An angle-dependent inverse-square term in three dimensions

(a) In polar coordinates in three dimensions, let K = −∇² − 1/r + V(θ)/r² with V = (1/4) cos θ (ħ²/2m = 1). Decide whether K is bounded below on states with L_z = 2, and if so enclose its lowest energy E₀ there.
(b) As in (a), with V = cos θ.
(c) As in (a), with V = 4 cos θ.

Bounds are rounded outwards (lower ones down, upper ones up). Gaps and percentages come from the rounded numbers as printed.

(a) Let Λ be the lowest level with L_z = 2 of the angular operator H = L² + V. The radial problem has Λ/r², so by Hardy's inequality K is bounded below in this sector if Λ > −1/4, and not if Λ < −1/4. Writing ψ = f(θ) sin²θ e^(2iϕ) turns H into −Δ + V on f, where Δf = f″ + 5f′ cot θ, with weight sin⁵θ, and V gains the constant 6. With c = cos θ ∈ [−1, 1] and the constant 6 included, V = c/4 + 6.

For real W(θ), integrating ‖f′ + Wf‖² by parts gives H = A†A + U, with A = d/dθ + W and U = V + div W − W², where div W = W′ + 5W cot θ. As A†A ≥ 0, Λ ≥ inf U, and a number lies under U if the difference can be written with no negative term. With W = a sin θ, U = a²c² + (6a + 1/4)c + 6 − a², and inf U is largest near a = −0.0417. For W = −(1/24) sin θ,
  div W = −c/4 and W² = 1/576 − c²/576
  U = c²/576 + 3455/576
  U − 3455/576 = c²/576 ≥ 0
so Λ ≥ 3455/576 > 5.99826388.

Take f = 1 − c/20, so that f′ = (1/20) sin θ. Averaging over the normalized measure, ⟨cⁿ⁺²⟩/⟨cⁿ⟩ = (n + 1)/(n + 7) and odd moments vanish, so ⟨c²⟩ = 1/7. Then
  norm = ⟨c²/400 − c/10 + 1⟩ = 1/2800 + 1 = 2801/2800
  kinetic = ⟨−c²/400 + 1/400⟩ = −1/2800 + 1/400 = 3/1400
  potential = ⟨c³/1600 − c²/100 − 7c/20 + 6⟩ = −1/700 + 6 = 4199/700
and Λ ≤ (3/1400 + 4199/700)/(2801/2800) = 16802/2801 < 5.99857194.

So K is bounded below in this sector. Its Friedrichs extension has E₀ = −1/(1 + 2√(Λ + 1/4))², which increases with Λ: E₀ ≥ −1/(1 + 2√(3599/576))² > −0.02778421 and E₀ ≤ −1/(1 + 2√(70009/11204))² < −0.02778306.

So −0.02778421 ≤ E₀ ≤ −0.02778306, a gap of 0.0041% of the binding energy. Numerically (uncertified) E₀ ≈ −0.027783290. On the same scale the lower bound misses it by under 0.01%, and the upper by under 0.01%.

(b) With c = cos θ ∈ [−1, 1] and the constant 6 included, V = c + 6.

With W = (bc + a) sin θ, U = b²c⁴ + 2abc³ + (a² − b² + 7b)c² + (−2ab + 6a + 1)c − a² − b + 6, and inf U is largest near a = −0.166 and b = −0.00381. For W = (−c/300 − 1/6) sin θ,
  div W = −7c²/300 − c + 1/300 and W² = −c⁴/90000 − c³/900 − 833c²/30000 + c/900 + 1/36
  U = c⁴/90000 + c³/900 + 133c²/30000 − c/900 + 2689/450
  U − 239/40 = (1/1800)(c − 1)² + c²(c + 1)(c/90000 + 11/10000) + c²/360 ≥ 0
so Λ ≥ 239/40 = 5.975.

Take f = 1 − c/6, so that f′ = (1/6) sin θ. Averaging over the normalized measure, ⟨cⁿ⁺²⟩/⟨cⁿ⟩ = (n + 1)/(n + 7) and odd moments vanish, so ⟨c²⟩ = 1/7. Then
  norm = ⟨c²/36 − c/3 + 1⟩ = 1/252 + 1 = 253/252
  kinetic = ⟨−c²/36 + 1/36⟩ = −1/252 + 1/36 = 1/42
  potential = ⟨c³/36 − c²/6 − c + 6⟩ = −1/42 + 6 = 251/42
and Λ ≤ (1/42 + 251/42)/(253/252) = 1512/253 < 5.9762846.

So K is bounded below in this sector. Its Friedrichs extension has E₀ = −1/(1 + 2√(Λ + 1/4))², which increases with Λ: E₀ ≥ −1/(1 + 2√(249/40))² > −0.0278707 and E₀ ≤ −1/(1 + 2√(6301/1012))² < −0.0278659.

So −0.0278707 ≤ E₀ ≤ −0.0278659, a gap of 0.017% of the binding energy. Numerically (uncertified) E₀ ≈ −0.02786611. On the same scale the lower bound misses it by 0.016%, and the upper by under 0.01%.

(c) With c = cos θ ∈ [−1, 1] and the constant 6 included, V = 4c + 6.

With W = a sin θ, U = a²c² + (6a + 4)c + 6 − a², and inf U is largest near a = −0.639. For W = −(5/8) sin θ,
  div W = −15c/4 and W² = 25/64 − 25c²/64
  U = 25c²/64 + c/4 + 359/64
  U − 167/30 = 25c²/64 + c/4 + 41/960 = (25/64)(c + 8/25)² + 13/4800 ≥ 0
so Λ ≥ 167/30 > 5.566666.

Take f = 1 − 2c/3 + c²/6, so that f′ = (2/3 − c/3) sin θ. Averaging over the normalized measure, ⟨cⁿ⁺²⟩/⟨cⁿ⟩ = (n + 1)/(n + 7) and odd moments vanish, so ⟨c²⟩ = 1/7 and ⟨c⁴⟩ = 1/21. Then
  norm = ⟨c⁴/36 − 2c³/9 + 7c²/9 − 4c/3 + 1⟩ = 1/756 + 1/9 + 1 = 841/756
  kinetic = ⟨−c⁴/9 + 4c³/9 − c²/3 − 4c/9 + 4/9⟩ = −1/189 − 1/21 + 4/9 = 74/189
  potential = ⟨c⁵/9 − 13c⁴/18 + 16c³/9 − 2c²/3 − 4c + 6⟩ = −13/378 − 2/21 + 6 = 317/54
and Λ ≤ (74/189 + 317/54)/(841/756) = 4734/841 < 5.629014.

So K is bounded below in this sector. Its Friedrichs extension has E₀ = −1/(1 + 2√(Λ + 1/4))², which increases with Λ: E₀ ≥ −1/(1 + 2√(349/60))² > −0.029487 and E₀ ≤ −1/(1 + 2√(19777/3364))² < −0.029227.

So −0.029487 ≤ E₀ ≤ −0.029227, a gap of 0.89% of the binding energy. Numerically (uncertified) E₀ ≈ −0.0292282. On the same scale the lower bound misses it by 0.89%, and the upper by under 0.01%.